Two spin-½ fermions on a ring with a barrier

Two spin-½ fermions (ħ = m = 1) move in the continuum on a ring of circumference 6, with −3 ≤ x ≤ 3, in the potential v(x) = 2χ[−0.5, 0.5], where χ is 1 on its interval and 0 elsewhere. They have the softened dipolar repulsion w(r) = 0.5/(r² + 0.5625)^(3/2) along the chord r = (6/π)|sin(πΔx/6)|. E is the lowest singlet without flux. What does a flux Φ of half a quantum do?

Bounds, including those on w and one-particle levels, are rounded outwards (lower ones down, upper ones up). Tabulated gaps come from the printed numbers.

The lowest one-particle levels are:
Φ | orbital | free wavenumber | energy to first order in v | certified at least
0 | 1 | 0 | 0 + 0.333 | 0.123
0 | 2, 3 | ±(1/3)π | 0.548 + 0.333 ± 0.276 | 0.593, 1.065
0 | 4, 5 | ±(2/3)π | 2.193 + 0.333 ± 0.138 | 2.355, 2.795
½ | 1, 2 | ±(1/6)π | 0.137 + 0.333 ± 0.318 | 0.148, 0.485
Dropping w gives E ≥ 2 × 0.123 = 0.246, and w ≥ w(6/π) ≥ 0.057 raises that to 0.303.

A preliminary trial state gives E ≤ 0.56. Bazley's inequality w ≥ P[P(w + c)⁻¹P]⁻¹P − c holds for any projection P and shift c > 0. If P keeps the orbital products with energy under the cutoff 0.56 + c, all others stay at or above 0.56, and a finite matrix gives the bound. For the orbitals (1,1) alone, ⟨w⟩ ≈ 0.394 would become 1/2.718 − 0.15 ≈ 0.218 at c = 0.15. The cutoff 0.71 keeps one singlet and gives 0.464. The final trial state's main configurations in the first eight orbitals have these uncertified weights.
orbitals | energy | in that matrix's lowest state | in the final trial state
(1,1) | 2 × 0.123 = 0.246 | 1.0000 | 0.9338
(2,2) | 2 × 0.593 = 1.186 | left out | 0.0411
(1,3) | 0.123 + 1.065 = 1.188 | left out | 0.0195
(3,3) | 2 × 1.065 = 2.130 | left out | 0.0043
(2,4) | 0.593 + 2.355 = 2.948 | left out | 0.0006
(4,4) | 2 × 2.355 = 4.710 | left out | 0.0003
all others | – | under 0.0005 | 0.0004

Rayleigh–Ritz gives upper bounds, and gaps are relative to w's effect, 0.314.
c | cutoff | states | lower | upper | gap | time
0.15 | 0.71 | 1 | 0.46 | 0.65 | 61% | 20 ms
1 | 1.56 | 4 | 0.546 | 0.573 | 8.6% | 20 ms
3 | 3.56 | 11 | 0.5578 | 0.5629 | 1.6% | 20 ms
10 | 10.56 | 32 | 0.55967 | 0.55993 | 0.083% | 20 ms
30 | 30.56 | 94 | 0.559732 | 0.559756 | 0.0076% | 30 ms
So 0.559732 ≤ E ≤ 0.559756. Even without w, the enclosures of the orbital energies would leave a gap of 1.3×10⁻⁵. The trial state has ⟨w⟩ ≈ 0.243 and largest natural occupations 1.904, 0.084, 0.012, under 0.001.

The same method encloses the other states.
state | bound without w | main orbitals and weight | lower | upper | minus E
lowest triplet at Φ = 0 | 0.716 | (1,2), over 99% | 0.829231 | 0.829252 | [0.269475, 0.269520]
lowest singlet at Φ = ½ | 0.296 | (1,1), 91% | 0.634400 | 0.634415 | [0.074644, 0.074683]
lowest triplet at Φ = ½ | 0.633 | (1,2), over 99% | 0.747205 | 0.747234 | [0.187449, 0.187502]
The flux raises the ground state by between 0.074644 and 0.074683. The ground state is a singlet at both fluxes.

Other repulsions give:
w | ground state at Φ = 0 | at Φ = ½ | shift
0.05/(r² + 0.5625)^(3/2) | singlet [0.28485, 0.28487] | singlet [0.33864, 0.33865] | [0.05377, 0.05380]
0.125/(r² + 0.5625)^(3/2) | singlet [0.33938, 0.33941] | singlet [0.39754, 0.39756] | [0.05813, 0.05818]
0.25/(r² + 0.5625)^(3/2) | singlet [0.42200, 0.42203] | singlet [0.48682, 0.48684] | [0.06479, 0.06484]
0.75/(r² + 0.5625)^(3/2) | singlet [0.66865, 0.66869] | singlet [0.74856, 0.74859] | [0.07987, 0.07994]